Thermal correlation of the spin-½ XXZ model on the two-leg ladder at T = 12

The infinite two-leg ladder has sites A and B in each cell (x). With a bare letter meaning cell 0, the bonds of type 1 are the translates of A–A(1) and B–B(1); those of type 2 are the translates of A–B. Each site has Pauli matrices X, Y, Z, and H is the sum of XᵢXⱼ + YᵢYⱼ + 3 ZᵢZⱼ over bonds of type 1 and (1/4) XᵢXⱼ + (1/4) YᵢYⱼ + (3/4) ZᵢZⱼ over bonds of type 2. Bound ⟨Z₁Z₂⟩, where spin 1 is on A and spin 2 is on A(1), in any equilibrium state at temperature T = 12 that has all of H's symmetries.

Bounds are rounded outwards (lower ones down, upper ones up), unless marked "about". Gaps come from the printed numbers.

In equilibrium no local operator a can lower the free energy, which gives the energy–entropy balance ⟨a†[H,a]⟩/T ≥ ⟨a†a⟩ ln(⟨a†a⟩/⟨aa†⟩). The right side is convex, and so at least its tangent (1 + t)⟨a†a⟩ − c⟨aa†⟩ whenever c ≥ eᵗ.

Number the nearby sites 3 = A(−1), 4 = B, 5 = A(2), 6 = B(1). Then [H, X₁] = −2iZ₁Y₂ − 2iZ₁Y₃ + 6iY₁Z₂ + 6iY₁Z₃ − (1/2)iZ₁Y₄ + (3/2)iY₁Z₄ and [H, Z₁] = −2iY₁X₂ − 2iY₁X₃ + 2iX₁Y₂ + 2iX₁Y₃ − (1/2)iY₁X₄ + (1/2)iX₁Y₄, and so on. Symmetry, with complex conjugation, reduces the averages needed below to m₁ = ⟨Z₁Z₂⟩, m₂ = ⟨X₁X₂⟩, m₃ = ⟨X₁X₄⟩, m₄ = ⟨Z₁Z₄⟩, m₅ = ⟨Z₂Z₃⟩, m₆ = ⟨Z₂Z₄⟩, m₇ = ⟨X₂X₃⟩ and m₈ = ⟨X₂X₄⟩. Each inequality is scaled to whole numbers.

For a lower bound:
a = X₁X₂ − Y₁Y₂ has ⟨a†a⟩ = 2 + 2m₁, ⟨aa†⟩ = 2 + 2m₁ and ⟨a†[H,a]⟩ = −24m₁ − 8m₂ − 2m₃ − 6m₄ − 24m₅ − 6m₆, and with t = 0, c = 1 gives −12m₁ − 4m₂ − m₃ − 3m₄ − 12m₅ − 3m₆ ≥ 0.
a = X₂ + X₁ + iY₁Z₂ + iZ₁Y₂ has ⟨a†a⟩ = 4 − 4m₁ + 8m₂, ⟨aa†⟩ = 4 + 4m₁ and ⟨a†[H,a]⟩ = 16 − 40m₁ + 16m₂ − 4m₃ − 6m₄ + 24m₅ + 6m₆ − 16m₇ − 4m₈, and with t = 1, c = 11/4 gives 26 + 94m₁ − 88m₂ − 2m₃ − 3m₄ + 12m₅ + 3m₆ − 8m₇ − 2m₈ ≥ 0.
a = X₂ − X₁ − iY₁Z₂ + iZ₁Y₂ has ⟨a†a⟩ = 4 − 4m₁ − 8m₂, ⟨aa†⟩ = 4 + 4m₁ and ⟨a†[H,a]⟩ = 32 − 56m₁ − 80m₂ − 4m₃ − 6m₄ + 24m₅ + 6m₆ + 16m₇ + 4m₈, and with t = 3/2, c = 9/2 gives 64 + 140m₁ + 80m₂ − 2m₃ − 3m₄ + 12m₅ + 3m₆ + 8m₇ + 2m₈ ≥ 0.
Added with weights 11, 5, 6, these make 514 + 1178m₁ − 4m₂ − 33m₃ − 66m₄ + 8m₇ + 2m₈ ≥ 0. As no m exceeds 1 in size, m₁ ≥ −33/62, about −0.532.

For an upper bound:
a = X₁X₂ + Y₁Y₂ has ⟨a†a⟩ = 2 − 2m₁, ⟨aa†⟩ = 2 − 2m₁ and ⟨a†[H,a]⟩ = −24m₁ − 8m₂ − 2m₃ − 6m₄ + 24m₅ + 6m₆, and with t = 0, c = 1 gives −12m₁ − 4m₂ − m₃ − 3m₄ + 12m₅ + 3m₆ ≥ 0.
a = X₂ + X₁ − iY₁Z₂ − iZ₁Y₂ has ⟨a†a⟩ = 4 + 4m₁, ⟨aa†⟩ = 4 − 4m₁ + 8m₂ and ⟨a†[H,a]⟩ = −16 − 40m₁ − 16m₂ − 4m₃ − 6m₄ − 24m₅ − 6m₆, and with t = 1/8, c = 17/15 gives −39 − 371m₁ + 232m₂ − 10m₃ − 15m₄ − 60m₅ − 15m₆ ≥ 0.
a = X₂ − X₁ + iY₁Z₂ − iZ₁Y₂ has ⟨a†a⟩ = 4 + 4m₁, ⟨aa†⟩ = 4 − 4m₁ − 8m₂ and ⟨a†[H,a]⟩ = −32 − 56m₁ − 16m₂ − 4m₃ − 6m₄ − 24m₅ − 6m₆, and with t = −1/8, c = 23/26 gives −205 − 913m₁ − 656m₂ − 26m₃ − 39m₄ − 156m₅ − 39m₆ ≥ 0.
Added with weights 85, 10, 3, these make −1005 − 7469m₁ + 12m₂ − 263m₃ − 522m₄ − 48m₅ − 12m₆ ≥ 0. As no m exceeds 1 in size, m₁ ≤ −148/7469, about −0.020.

Imposing this for every a on k connected sites, at 12 equally spaced t up to ±1.1, with stationarity and positive density matrices on k + 1 sites, is a semidefinite program. Gaps are relative to the size of a 14-site cluster's uncertified −0.25.
k | shapes of k sites | unknown averages | m₁ ≥ | m₁ ≤ | gap | time
1 | 1 | 4 | −1.000 | 0.290 | 516% | 0.3 s
2 | 2 | 8 | −0.437 | −0.123 | 126% | 0.2 s
3 | 2 | 57 | −0.319 | −0.188 | 52% | 2 s

At k = 3, the range is [−1.000, 1.000] without the balance inequalities, [−0.954, −0.187] with only the negative t, [−0.321, −0.150] with only the positive t, and [−0.332, −0.185] with four t up to ±0.9. Leaving out stationarity changes neither end by as much as 0.001. At other temperatures, with the t spaced to suit, it is [−0.066, −0.059] at T = 48, [−0.140, −0.112] at T = 24, [−0.693, −0.247] at T = 6 and [−0.954, −0.249] at T = 3.